Temple's inequality for a quadratic-plus-sextic potential in three dimensions

(a) A particle in three dimensions has H = −∇² + V with V = r⁶/2 + r²/4 (ħ²/2m = 1). E₀ is its lowest energy. Enclose E₀ from the mean and variance of H in simple states, with a proved bound on the next level.
(b) E₀ is its lowest energy with angular momentum ℓ = 2. The rest is as in (a).
(c) E₀ is its lowest energy with angular momentum ℓ = 3. The rest is as in (a).

Bounds are rounded outwards (lower ones down, upper ones up), and energy variances are rounded up. Gaps and percentages come from the rounded numbers as printed.

(a) The ground state has no node, so work among radial states. Here ∇²ψ = ψ″ + 2ψ′/r, with weight r².

Let E₁ be the next level in this sector. The harmonic potential V₀ = 4r² has levels eₙ = 2(4n + 3). Since
  V − V₀ + 4 = r⁶/2 − 15r²/4 + 4 = (r² − 3/2)²(r²/2 + 15/16) + (9/16)(r² − 11/6)² ≥ 0
min–max gives E₁ ≥ 14 − 4 = 10.

If E₁ ≥ ρ, then (H − E₀)(H − ρ) ≥ 0, so a state of mean energy η < ρ and variance σ² gives Temple's bounds η − σ²/(ρ − η) ≤ E₀ ≤ η. Take ρ = 10.

For ψ = φ = e^(−r²), (H − 6)ψ = (r⁶/2 − 15r²/4)φ. Averaging over the normalized φ², ⟨rⁿ⁺²⟩/⟨rⁿ⟩ = (n + 3)/4, so ⟨r²⟩ = 3/4, ⟨r⁴⟩ = 15/16, ⟨r⁶⟩ = 105/64, ⟨r⁸⟩ = 945/256 and ⟨r¹²⟩ = 135135/4096. Then
  (ψ, (H − 6)ψ) = ⟨r⁶/2 − 15r²/4⟩ = 105/128 − 45/16 = −255/128
  ‖(H − 6)ψ‖² = ⟨r¹²/4 − 15r⁸/4 + 225r⁴/16⟩ = 135135/16384 − 14175/1024 + 3375/256 = 124335/16384
so η = 6 − 255/128 = 513/128 and σ² = 124335/16384 − (255/128)² < 3.62. Thus E₀ ≥ 513/128 − 3.62/(10 − 513/128) > 3.40.

So 3.40 ≤ E₀ ≤ 4.01, a gap of 16% of the zero-point energy. Numerically (uncertified) E₀ ≈ 3.859. On the same scale the lower bound misses it by 12%, and the upper by 3.9%. Weinstein's η − σ, which is first order in σ, gives only E₀ ≥ 2.10 for this state.

(b) Writing ψ = r²Yf(r), with Y a spherical harmonic, makes f a radial function in 7 dimensions, with ∇²f = f″ + 6f′/r and weight r⁶.

The harmonic potential V₀ = 9r² has levels eₙ = 3(4n + 7). Since
  V − V₀ + 113/8 = r⁶/2 − 35r²/4 + 113/8 = (1/2)r²(r² − 5/2)² + (5/2)(r² − 19/8)² + 3/128 ≥ 0
min–max gives E₁ ≥ 33 − 113/8 = 151/8.

Take ρ = 151/8.

For f = φ = e^(−5r²/4), (H − 35/2)f = (r⁶/2 − 6r²)φ. Averaging over the normalized φ², ⟨rⁿ⁺²⟩/⟨rⁿ⟩ = (n + 7)/5, so ⟨r²⟩ = 7/5, ⟨r⁴⟩ = 63/25, ⟨r⁶⟩ = 693/125, ⟨r⁸⟩ = 9009/625 and ⟨r¹²⟩ = 459459/3125. Then
  (f, (H − 35/2)f) = ⟨r⁶/2 − 6r²⟩ = 693/250 − 42/5 = −1407/250
  ‖(H − 35/2)f‖² = ⟨r¹²/4 − 6r⁸ + 36r⁴⟩ = 459459/12500 − 54054/625 + 2268/25 = 512379/12500
so η = 35/2 − 1407/250 = 1484/125 and σ² = 512379/12500 − (1407/250)² < 9.32. Thus E₀ ≥ 1484/125 − 9.32/(151/8 − 1484/125) > 10.54.

So 10.54 ≤ E₀ ≤ 11.88, a gap of 12% of the height above the bottom of the well. Numerically (uncertified) E₀ ≈ 11.599. On the same scale the lower bound misses it by 9.1%, and the upper by 2.4%. Weinstein's η − σ, which is first order in σ, gives only E₀ ≥ 8.81 for this state.

(c) Writing ψ = r³Yf(r), with Y a spherical harmonic, makes f a radial function in 9 dimensions, with ∇²f = f″ + 8f′/r and weight r⁸.

The harmonic potential V₀ = 9r² has levels eₙ = 3(4n + 9). Since
  V − V₀ + 113/8 = r⁶/2 − 35r²/4 + 113/8 = (1/2)r²(r² − 5/2)² + (5/2)(r² − 19/8)² + 3/128 ≥ 0
min–max gives E₁ ≥ 39 − 113/8 = 199/8.

Take ρ = 199/8.

For f = φ = e^(−3r²/2), (H − 27)f = (r⁶/2 − 35r²/4)φ. Averaging over the normalized φ², ⟨rⁿ⁺²⟩/⟨rⁿ⟩ = (n + 9)/6, so ⟨r²⟩ = 3/2, ⟨r⁴⟩ = 11/4, ⟨r⁶⟩ = 143/24, ⟨r⁸⟩ = 715/48 and ⟨r¹²⟩ = 230945/1728. Then
  (f, (H − 27)f) = ⟨r⁶/2 − 35r²/4⟩ = 143/48 − 105/8 = −487/48
  ‖(H − 27)f‖² = ⟨r¹²/4 − 35r⁸/4 + 1225r⁴/16⟩ = 230945/6912 − 25025/192 + 13475/64 = 785345/6912
so η = 27 − 487/48 = 809/48 and σ² = 785345/6912 − (487/48)² < 10.7. Thus E₀ ≥ 809/48 − 10.7/(199/8 − 809/48) > 15.52.

So 15.52 ≤ E₀ ≤ 16.86, a gap of 8.2% of the height above the bottom of the well. Numerically (uncertified) E₀ ≈ 16.326. On the same scale the lower bound misses it by 4.9%, and the upper by 3.3%. Weinstein's η − σ, which is first order in σ, gives only E₀ ≥ 13.58 for this state.